Is there a bond in the 3pσ state of BeHe⁵⁺?

An electron in ℝ³ has H = −½Δ − 4/r_A − 2/r_B in atomic units, with A and B fixed R apart. In ξ = (r_A+r_B)/R and η = (r_B−r_A)/R, the level that becomes 3p in the united atom, 3pσ, has axial angular momentum m = 0, one node in ξ and one node in η. With its energy E(R), does W = E + 8/R have a well, or dip under its limit at infinite R?

Bounds are rounded outwards (lower ones down, upper ones up), with distances after "good to" rounded up. The percentage and the limit on t come from the printed numbers, and are rounded down.

2sσ and 3pσ never cross, so at large R they end at −2 (n = 2 on A) and −8/9 (n = 3 on A), 3pσ with parabolic numbers n₁ = 1, n₂ = 1. There W ≈ −8/9 + 6/R + 9/(2R³) (uncertified), which repels at long range through the charges 2 and 3 of the fragments.

With E = −2p²/R², 2r_Ar_B(H−E) is the sum of X = −∂(ξ²−1)∂ + p²(ξ²−1) − 6Rξ on ξ > 1 and Y = −∂(1−η²)∂ + p²(1−η²) − 2Rη on |η| < 1. X's second eigenvalue α and Y's second β grow with p and cancel at the level, so 3pσ lies above a trial energy exactly when α + β > 0 there. On Laguerre and Legendre series, X and Y are diagonal plus a sum of squares. Dropping the squares beyond a cut gives exact floors under α and β, and zeroing the coefficients beyond it gives ceilings. At R = 60, cuts at N Laguerre and L Legendre terms give:
N | L | W ≥ | W ≤ | above −8/9?
3 | 15 | −0.945 | −0.691 | undecided
3 | 17 | −0.907 | −0.744 | undecided
3 | 19 | −0.841 | −0.772 | yes
3 | 21 | −0.804 | −0.784 | yes
3 | 24 | −0.791 | −0.788 | yes
3 | 27 | −0.789 | −0.788 | yes

By the virial theorem the product RE falls as R grows, with slope −⟨−½Δ⟩. So a floor under E at R keeps W ≥ −8/9 inwards as far as (RE + 8)/(−8/9). From R = 60:
E(60) ≥ −0.923, so RW ≥ 60×(−0.923) + 8 = −47.38, good to 53.4.
E(53.4) ≥ −0.927, so RW ≥ 53.4×(−0.927) + 8 = −41.5018, good to 46.7.
E(46.7) ≥ −0.932, so RW ≥ 46.7×(−0.932) + 8 = −35.5244, good to 40.
E(40) ≥ −0.939, so RW ≥ 40×(−0.939) + 8 = −29.56, good to 33.3.
E(33.3) ≥ −0.949, so RW ≥ 33.3×(−0.949) + 8 = −23.6017, good to 26.6.
E(26.6) ≥ −0.964, so RW ≥ 26.6×(−0.964) + 8 = −17.6424, good to 19.9.
E(19.9) ≥ −0.989, so RW ≥ 19.9×(−0.989) + 8 = −11.6811, good to 13.2.
E(13.2) ≥ −1.04, so RW ≥ 13.2×(−1.04) + 8 = −5.728, good to 6.5.
E(6.5) ≥ −1.19, so RW ≥ 6.5×(−1.19) + 8 = 0.265, which isn't negative.
These 9 steps (50 ms) prove W ≥ −8/9 for all R ≤ 60. They exclude neither a well above −8/9 nor one beyond 60. The 6/R alone would allow steps of 6/(8/9) ≈ 6.75; the first is 6.6, and the shortest but the last 6.6.

At R = 60, E ≤ −0.9222 lies at least 0.0333 under −8/9, which is at least 24.9% of the repulsion 8/60. Multiplying both charges by t and dividing R by t multiplies E by t² and the repulsion by t³, so 3pσ would dip under its limit for t < 0.249.